Moment hierarchy for the spin-1/2 Heisenberg model on the bilayer checkerboard lattice, J = (1, 1, 1)

Spins 1/2 sit on the infinite bilayer checkerboard lattice. Its 2D cell has four sites (A1 to A4), and A2(−1,0) is A2 shifted by (−1,0) cells. Each cell's 14 bonds form three symmetry classes:
class 1, J₁ = 1: A1–A2, A1–A2(−1,0), A1–A2(0,1), A1–A2(−1,1), A3–A4, A3–A4(1,0), A3–A4(0,−1), A3–A4(1,−1) (in a layer, making separate nets)
class 2, J₂ = 1: A1–A1(0,1), A2–A2(1,0), A3–A3(1,0), A4–A4(0,1) (in a layer, making chains)
class 3, J₃ = 1: A1–A4, A2–A3 (rungs, making dimers)
H = Σ J Sᵢ·Sⱼ counts each bond once, with ħ = 1. Bound the ground-state energy per site, e.

Bounds and proved ranges are rounded outwards (lower ends down, upper ends up), and a tiny safety margin can shift even round values. Gaps and percentages come from the printed numbers.

Let c₁, c₂, c₃ be the means of ⟨S·S⟩ over each class. Then e = 2c₁ + c₂ + 0.5 c₃. Squares give a first bound. Their four-spin terms cancel by S×S = iS, and an unbonded pair is given its extreme S·S.
Let S be A1's spin, and L₁ the sum over A2, A2(−1,0), A2(0,1), A2(−1,1), L₂ the sum over A1(0,1), A1(0,−1) and L₃ the spin of A4. For U = −3.26 S − 0.42 L₁ − 0.42 L₂ − 0.5 L₃ + iS×(0.85 L₁ + 0.85 L₂ + L₃) and V = 1.63 + S·(0.85 L₁ + 0.85 L₂ + L₃),
  0 ≤ U†·U + V² = 10.6276 + 9.6149 S·L₁ + 9.6149 S·L₂ + 11.04 S·L₃ + 0.718275 L₁² + 1.43655 L₁·L₂ + 1.695 L₁·L₃ + 0.718275 L₂² + 1.695 L₂·L₃ + L₃².
On average S·L₁ = 4c₁, S·L₂ = 2c₂, S·L₃ = c₃, L₁² ≤ 5 + 4c₂, L₁·L₂ ≤ 1 + 4c₁, L₁·L₃ ≤ 1, L₂² ≤ 2, L₂·L₃ ≤ 0.5 and L₃² = 0.75, so 44.2058 c₁ + 22.1029 c₂ + 11.04 c₃ ≥ −20.384575.
Multiplying by 0.04524 gives e ≥ −0.9222 + R, with the remainder R = 0.00013 c₁ + 0.00007 c₂ + 0.00056 c₃ (rounded away from zero). Since c₁ ≥ −3/4, c₂ ≥ −3/4 and c₃ ≥ −3/4, R ≥ −0.00057. So e ≥ −0.9228.

Any state bounds e from above. These repeat a unit along the given cell vectors, perhaps with commuting or disjoint gates on top, so that interval arithmetic can evaluate them on the infinite lattice.
optimized unit | repeated by | e ≤
four unentangled spins | (1,0) (0,1) | −0.375 + 10⁻⁶
four spins with 14 commuting gates exp(−iθSᶻSᶻ), one a bond, in local axes | (1,0) (0,1) | −0.5548
one 16-site cluster | (2,0) (0,2) | −0.5776
one 16-site cluster joined by four 4-site gates | (2,0) (0,2) | −0.6074

The matrix ⟨P†Q⟩ over any list of operators is positive semidefinite in every state. A ground state averaged over symmetries keeps its energy, so entries can be equated under translations and 16 point operations, and many vanish or coincide by spin symmetries and time reversal. Optimizing over the remaining entries, or moments, is a semidefinite program, whose dual certificate is verified in interval arithmetic. The list is centred on A1, with 1 included, and reach is the sum of an operator's sites' distances from the centre, in bonds. For example, with A1, A2, A1(0,1) as sites 0 to 2, the matrix's real part, summed over components, includes
P \ Q | S₀ | S₁ | S₂ | iS₀×S₁ | iS₀×S₂
S₀ | 3/4 | c₁ | c₂ | −c₁ | −c₂
S₁ | c₁ | 3/4 | ⟨S₁·S₂⟩ | c₁ | 0
S₂ | c₂ | ⟨S₁·S₂⟩ | 3/4 | 0 | c₂
iS₀×S₁ | −c₁ | c₁ | 0 | 3/8 − (1/2)c₁ | (1/2)⟨S₁·S₂⟩
iS₀×S₂ | −c₂ | 0 | c₂ | (1/2)⟨S₁·S₂⟩ | 3/8 − (1/2)c₂

rung | operators added (how many) | moments | e ≥ | relative gap to −0.6074 | uncertified c₁, c₂, c₃ | seconds
1 | Sᵢ to reach 1 (8) | 9 | −1.1251 | 85% | −0.250, −0.250, −0.750 | <0.1
2 | Sᵢ to reach 3 (70) | 67 | −1.1251 | 85% | −0.244, −0.263, −0.750 | <0.1
3 | Sᵢ·Sⱼ on bonds to reach 4 (71) | 236 | −0.8479 | 40% | −0.178, −0.178, −0.628 | 0.1
4 | Sᵢ×Sⱼ on bonds to reach 3 (43) | 421 | −0.6969 | 15% | −0.162, −0.151, −0.443 | 0.4
5 | rank-2 SᵢSⱼ on bonds to reach 3 (43) | 421 | −0.6969 | 15% | −0.162, −0.151, −0.443 | 0.5
6 | products of spins two steps apart to reach 2 (111) | 1048 | −0.6929 | 14% | −0.162, −0.148, −0.444 | 1
7 | three-spin products to reach 2 (84) | 1364 | −0.6913 | 14% | −0.160, −0.149, −0.444 | 3
8 | Sᵢ to reach 4 (126); Sᵢ·Sⱼ on bonds to reach 8 (367); three-spin products to reach 3 (212) | 4495 | −0.6780 | 12% | −0.153, −0.137, −0.469 | 78
Rank 2 is the symmetric traceless part of the tensor product, and pairs two steps apart get all three products. Three-spin products live on connected triples, as Sᵢ(Sⱼ·Sₖ) and Sᵢ·(Sⱼ×Sₖ). The levels of a two-arm star require c₂ + c₃ ≥ −1, but rung 2 has −1.013. Rung 3 has −0.806.

Starting from rung 7's −0.6913, each group of operators is either dropped or extended by one shell, and the extensions' gains were used to choose rung 8:
operators | e ≥ if dropped | next reach (how many) | moments | e ≥ if extended
Sᵢ | −0.6990 | 4 (126) | 2151 | −0.6909
Sᵢ·Sⱼ on bonds | −0.6923 | 5 (139) | 1789 | −0.6887
Sᵢ×Sⱼ on bonds | −0.6990 | 4 (71) | 1720 | −0.6912
rank-2 SᵢSⱼ on bonds | −0.6913 | 4 (71) | 1720 | −0.6913
products of spins two steps apart | −0.6962 | 3 (279) | 2636 | −0.6903
three-spin products | −0.6929 | 3 (212) | 1901 | −0.6802
Of the extensions that were run, that of three-spin products gains most, 0.0111 or 13% of that rung's gap. Adding Sᵢ·Sⱼ on bonds gained 0.2772 at first, but only 0.001 of that is lost by dropping them now.

Rung 8 raises the −0.9228 worked out above to −0.6780, with a separate certificate that isn't printed. So −0.6780 ≤ e ≤ −0.6074, which is 0.2324 to 0.3030 below the unentangled state's −0.375. Diagonalizing 20 sites with periods (2,−1) (1,2) gives an uncertified −0.6499. Minimizing and maximizing a mean under rung 7 and e ≤ −0.6074 bounds it too.
symmetry-averaged mean | rung 8, uncertified | best trial state | proved range
c₁ | −0.153 | −0.173 | −0.337 to −0.005
c₂ | −0.137 | −0.037 | −0.439 to 0.204
c₃ | −0.469 | −0.449 | −0.673 to −0.097
S·S on A1–A1(1,0) (2 steps) | 0.047 | not run | −0.246 to 0.231
S·S on A1–A3 (2 steps) | 0.102 | not run | −0.036 to 0.223
S·S on A1–A4(1,0) (3 steps) | −0.036 | not run | ≥ −0.351
S·S on A1–A4(1,1) (3 steps) | −0.032 | not run | not run
S·S on A1–A4(2,0) (4 steps) | 0.020 | not run | not run

At other values of the spin S, rung 7 and a state with commuting gates, its repeating unit and angles chosen afresh for each row, give these bounds, beside the rung's uncertified means, all divided by S²:
S | e/S² ≥ | e/S² ≤ | relative gap | c₁ | c₂ | c₃ | S·S on A1–A1(1,0)
1 | −2.1569 | −1.8489 | 17% | −0.50 | −0.45 | −1.39 | 0.19
3/2 | −1.9441 | −1.7296 | 12% | −0.45 | −0.40 | −1.26 | 0.19
2 | −1.8357 | −1.6709 | 9.9% | −0.43 | −0.38 | −1.20 | 0.18
5/2 | −1.7699 | −1.6361 | 8.2% | −0.41 | −0.36 | −1.16 | 0.18
3 | −1.7257 | −1.6130 | 7.0% | −0.41 | −0.35 | −1.13 | 0.18